The lowest ¹D level of Ca¹⁶⁺, by a homotopy in the repulsion

Ca¹⁶⁺ has four electrons around a clamped point nucleus of charge Z = 20. In the continuum, H = Σᵢ(pᵢ²/2 − 20/rᵢ) + Σᵢ<ⱼ 1/rᵢⱼ hartree. The sector ¹D has spin 0, L = 2 and even parity, with multiplets at E₁ ≤ E₂ ≤ …. Enclose E₁, starting from the fact that E₇ and the levels below it are at least what they would be without repulsion.

Bounds on energies are rounded outwards (lower ones down, upper ones up), with the limit on Z rounded down. Gaps and distances come from the printed numbers.

In lengths 1/Z, H/Z² = H₀ + λV, where H₀ is hydrogenic, V is the repulsion and λ = 1/Z. As V ≥ 0, each level eₖ(λ) rises with λ, so a lower bound proved at one λ holds at all larger ones. Near λ = 0:
k | configuration | eₖ(0) | slope
1 | 1s²2p² | −5/4 ≥ −1.25000 | 1.7472
2 | 96.8% 1s²2s3d and 3.2% 1s²2p3p | −85/72 ≥ −1.18056 | 1.3536
3 | 96.8% 1s²2p3p and 3.2% 1s²2s3d | −85/72 ≥ −1.18056 | 1.4139
4 | 99.5% 1s²2s4d, 0.5% 1s²2p4p and traces of others | −37/32 ≥ −1.15625 | 1.2084
5 | 98.2% 1s²2p4p, 1.3% 1s²2p4f and 0.5% 1s²2s4d | −37/32 ≥ −1.15625 | 1.2742
6 | 98.7% 1s²2p4f and 1.3% 1s²2p4p | −37/32 ≥ −1.15625 | 1.2829
7 | 99.9% 1s²2s5d and 0.1% 1s²2p5p | −229/200 ≥ −1.14500 | 1.1417

Temple's inequality needs a lower bound on e₂ above the trial energy. To first order, e₁ passes e₂(0) at Z = 1.7472/0.06944 = 25.2. So we start higher, from ρ = e₇(0), and raise λ, if there's room, until the level beneath has nearly reached ρ. The Lehmann–Goerisch method, in ball arithmetic, then bounds all levels under ρ from below, and the best bound so far on the top one is the next ρ. The trial functions are sums of Gaussians exp(−Σ aᵢⱼ rᵢ·rⱼ) times (uₓ + iu_y)(vₓ + iv_y), with u and v linear in the rᵢ, projected on ¹D.

1. λ = 0.0001, with ρ = −1.14500 ≤ e₇. First order would put e₆ at −1.1561. With 440 Gaussians (1000 s) the Ritz values are −1.24981, −1.18040, −1.18040, −1.15610, −1.15610 and −1.15605, and the lower bounds −1.24999, −1.18159, −1.18116, −1.16791, −1.16047 and −1.15923. That doesn't improve on e₆ ≥ −1.15625.
2. λ = 0.0001, with ρ = −1.15625 ≤ e₆. First order would put e₅ at −1.1561. With 400 Gaussians (870 s) the Ritz values are −1.24982, −1.18041, −1.18041, −1.15612 and −1.15611. The last isn't below ρ, so the step fails, and we keep e₅ ≥ −1.15625.
3. λ = 0.0001, with ρ = −1.15625 ≤ e₅. First order would put e₄ at −1.1561. With 360 Gaussians (640 s) the Ritz values are −1.24982, −1.18041, −1.18041 and −1.15612. The last isn't below ρ, so the step fails, and we keep e₄ ≥ −1.15625.
4. λ = 0.0152, with ρ = −1.15625 ≤ e₄. First order would put e₃ at −1.1591. With 320 Gaussians (520 s) the Ritz values are −1.22374, −1.16018 and −1.15928, and the lower bounds −1.22382, −1.16227 and −1.16175. The top Ritz value is 0.00303 below ρ, and the new bound on e₃ is 0.00247 below that.
5. λ = 0.0152, with ρ = −1.16175 ≤ e₃. First order would put e₂ at −1.1600. With 280 Gaussians (390 s) the Ritz values are −1.22374 and −1.16018. The last isn't below ρ, so the step fails, and we keep e₂ ≥ −1.16227.

So E₂ ≥ −1.16227Z² for every Z ≤ 65.7. The chain has kept 51% of the distance from e₂(0) to e₇(0). With this ρ, one vector of 240 Gaussians, reoptimized for each Z, gives the following, where gaps are relative to the upper bound's rise above e₁(0).
Z | e₁ ≤ | distance below ρ | e₁ ≥ | gap
19 (K¹⁵⁺) | −1.161680 | −0.000590 | no bound | –
20 (Ca¹⁶⁺) | −1.165921 | 0.003651 | −1.166180 | 0.31%
21 (Sc¹⁷⁺) | −1.169775 | 0.007505 | −1.169893 | 0.15%
23 (V¹⁹⁺) | −1.176512 | 0.014242 | −1.176569 | 0.078%

For Z = 20, multiplying by 400 gives −466.472 ≤ E₁ ≤ −466.368 and E₂ − E₁ ≥ 1.4. The bare e₂(0) would have been 0.015 too low. No such chain can start above H₀'s continuum, which is no higher than −9/8 in this sector. To first order e₁ gets there at Z = 14.